A moment bootstrap for the pair-hopping model on the star lattice at n = 1

Spin-½ electrons move on an infinite two-dimensional lattice with sites A, B, C, D, E and F in each cell. Each cell's bonds, with the far end's cell offset in brackets, are of two types:
  α (in triangles): A–B, A–C, B–C, D–E, D–F, E–F
  β (between triangles): A–D, E–B(1,0), F–C(0,1)
Each site has three bonds.

  H = Σ_bonds [−t T_ij − W P_ij] + Σ_sites U d_i,

with T_ij = Σ_σ (c†_iσ c_jσ + h.c.), n_i = n_i↑ + n_i↓, d_i = n_i↑ n_i↓ and P_ij = c†_i↑ c†_i↓ c_j↓ c_j↑ + h.c. Here t = 1, W = 2 and U = −2. There is n = 1 electron per site, and e is the ground-state energy per site. Which families of operators raise the lower bound on e most?

Bounds on e are rounded outwards (lower ones down, upper ones up). Gaps and percentages come from the rounded bounds.

For any operators O_a, the matrix ⟨O_a† O_b⟩ is positive semidefinite. The expectation values (moments) of a ground state averaged over the symmetries of H obey this. So the least energy of all symmetric moments that do, and that have the given density, is a lower bound, which a sum of squares certifies. Sites are named by position, so B10 is site B of cell (1,0). The equation of motion
  [c↑(A00), H] = −2 n↓(A00) c↑(A00) − [c↑(B00) + c↑(C00) + c↑(D00)] − 2 c†↓(A00) [c↓(B00) c↑(B00) + c↓(C00) c↑(C00) + c↓(D00) c↑(D00)]
suggests which O to try.

Positive density matrices on single bonds, kept throughout, give e ≥ −5.6056. At that optimum the amplitudes g = ⟨c†_i↑ c_j↑⟩ around a site have Σg² = 3 × 0.416² ≈ 0.519, above Pauli's limit ⟨n↑⟩(1 − ⟨n↑⟩) = 0.500 × 0.500 ≈ 0.250. Operators are taken from windows: those of radius 0 to 3, counted in bonds, around the sites A00 D00 hold 2, 6, 10 and 18 sites. Taking as O every c_i and c†_i in the largest window gives −5.1979. That optimum has Σg² = 3 × 0.241² ≈ 0.174. The site is empty, spin up, spin down or doubly occupied with probabilities 0.469, 0.031, 0.031 and 0.469, for which Cauchy–Schwarz allows 0.031(√0.469 + √0.469)² ≈ 0.058, so no state has these moments. Adding b_iσ = (2n_i,−σ − 1)c_iσ gives −4.5172. With windows of radius 0, 1, 2 and 3 this bound is −5.6056, −4.5460, −4.5184 and −4.5172.

Upper bounds come from trial states. Uncorrelated sites, filled at random so as to minimize just the on-site terms, have energy −1. A BCS state (on-site pair amplitudes up to 0.43) gives e ≤ −2.9656. Separate strips holding 17/18 of the bonds, in matrix-product states of bond dimension 120, give e ≤ −3.1088. A gap is the distance from a lower bound to −3.1088, relative to the energy −1 + 3.1088 = 2.1088 gained over the uncorrelated sites.

Each round now tries every remaining family and keeps the best. One-site operators fill the window of radius 2, and the others that of radius 1, which has 7 bonds. Here a pair i, j is a bond; a triple i, j, k is any three connected sites; l is two bonds from i; ñ_i = n_i − 1; S is the spin. Adjoints and all spin components are included. The 3-site ρ is the density matrix of the sites A00 B00 C00 and A00 B00 D00. A ground state also has ⟨[H, O]⟩ = 0, which is tried for number-conserving O of low degree whose equation needs no new moments. Each entry is the rise of the rounded lower bound, in percent of the distance 1.4084 from −4.5172 to the upper bound, and 0 stands for anything under 0.05.
family | new moments at first | round 1 | round 2 | round 3 | round 4 | round 5 | round 6
{n_i, n_i², S_i, c†_i c_j} | 90 | 54.2 | 5.9 | 2.2 | 0.1 | 0.1 | 0.1
{c_i c_i, c_i c_j} | 32 | 32.7 | 0 | 0 | 0 | 0 | 0
ñ_i c_j | 92 | 39.3 | 2.7 | 0.8 | 2.4 | kept | kept
S_i c_j | 106 | 2.0 | 1.9 | 0.8 | 0.6 | 1.0 | 0.9
c†_i c_j c_j | 92 | 37.9 | 9.1 | kept | kept | kept | kept
S_i S_j | 17 | 0 | 0 | 0 | 0 | 0 | 0
ñ_i ñ_j | 8 | 0 | 0 | 0 | 0 | 0 | 0
{c†_i b_j, b†_i b_j} | 144 | 2.0 | 1.0 | 0 | 0 | 0 | 0
c†_i c_j c_k | 348 | 4.1 | 1.9 | 1.3 | 0.6 | 1.8 | kept
c_i c_j c_k | 47 | 38.9 | 0 | 0 | 0 | 0 | 0
ñ_i c_l | 74 | 0 | 0.3 | 3.6 | kept | kept | kept
S_i S_l | 9 | 0 | 0 | 0 | 0 | 0 | 0
3-site ρ | 94 | 63.8 | kept | kept | kept | kept | kept
⟨[H, O]⟩ = 0 | 0 | no equations | 0.7 | 0 | 0 | 0.1 | 0.2
Once c†_i c_j c_j is in, the gain from ñ_i c_l grows from 0.3% to 3.6%. Once ñ_i c_l is in, the gain from ñ_i c_j grows from 0.8% to 2.4%. Most of what {n_i, n_i², S_i, c†_i c_j} offered in round 1 is also supplied by 3-site ρ. Most of what c_i c_j c_k offered in round 1 is also supplied by 3-site ρ.

In the ladder each row adds to those above it. The last columns are some uncertified means at one optimum. Sums and limits use their unrounded values.
added | moments | largest matrix | seconds for this solve alone | lower bound | gap | d_i | T_ij on α | P_ij on α | T_ij on β | P_ij on β | Σg² | its Cauchy–Schwarz limit
bonds only | 18 | 4 | <0.1 | −5.6056 | 118% | 0.389 | 1.664 | 0.777 | 1.664 | 0.777 | 0.519 | 0.173
c_i | 37 | 18 | <0.1 | −5.1979 | 99% | 0.469 | 0.963 | 0.938 | 0.963 | 0.938 | 0.174 | 0.058
b_i | 83 | 36 | <0.1 | −4.5172 | 67% | 0.453 | 0.485 | 0.906 | 0.854 | 0.886 | 0.075 | 0.085
3-site ρ | 177 | 36 | 0.2 | −3.6187 | 24% | 0.441 | 0.595 | 0.541 | 0.844 | 0.639 | 0.089 | 0.105
c†_i c_j c_j | 253 | 50 | 0.2 | −3.4906 | 18% | 0.449 | 0.579 | 0.563 | 0.628 | 0.574 | 0.067 | 0.092
ñ_i c_l | 336 | 58 | 0.4 | −3.4400 | 16% | 0.444 | 0.580 | 0.517 | 0.712 | 0.581 | 0.074 | 0.100
ñ_i c_j | 438 | 72 | 0.4 | −3.4062 | 14% | 0.443 | 0.598 | 0.540 | 0.642 | 0.520 | 0.071 | 0.101
c†_i c_j c_k | 844 | 108 | 2 | −3.3809 | 13% | 0.446 | 0.570 | 0.532 | 0.641 | 0.536 | 0.066 | 0.097
S_i c_j | 1023 | 122 | 3 | −3.3680 | 12% | 0.448 | 0.554 | 0.533 | 0.635 | 0.534 | 0.064 | 0.093
all the others at once | 1461 | 122 | 4 | −3.3671 | 12% | 0.447 | 0.565 | 0.530 | 0.625 | 0.535 | 0.064 | 0.094
A spin with three neighbours has Σ_j S_i·S_j ≥ −1.25. In the row 'c_i', a site holds a spin with probability 0.062, which allows −0.078, yet the sum is −0.139. The later rows respect this to 0.01.

From the bound −3.3680 after round 6, leaving out c†_i c_j c_j costs 0.1268; ñ_i c_j costs 0.0484; ñ_i c_l costs 0.0431; c†_i c_j c_k costs 0.0242; c_i costs 0.0173; S_i c_j costs 0.0129; b_i costs 0.0100; 3-site ρ costs next to nothing.

The gap 0.2583 of the best bound splits among the terms of H by the difference of their uncertified means:
term | coefficient per site | mean in the bound | in the best trial state | part of the gap
d_i | −2 | 0.447 | 0.449 | −0.004
T_ij on α bonds | −1 | 0.565 | 0.587 | −0.022
P_ij on α bonds | −2 | 0.530 | 0.516 | 0.028
T_ij on β bonds | −0.5 | 0.625 | 0.439 | 0.093
P_ij on β bonds | −1 | 0.535 | 0.372 | 0.163

Result: −3.3671 ≤ e ≤ −3.1088, a gap of 12%. The best mean-field energy found, −2.9656, is too high by 0.1432 to 0.4015.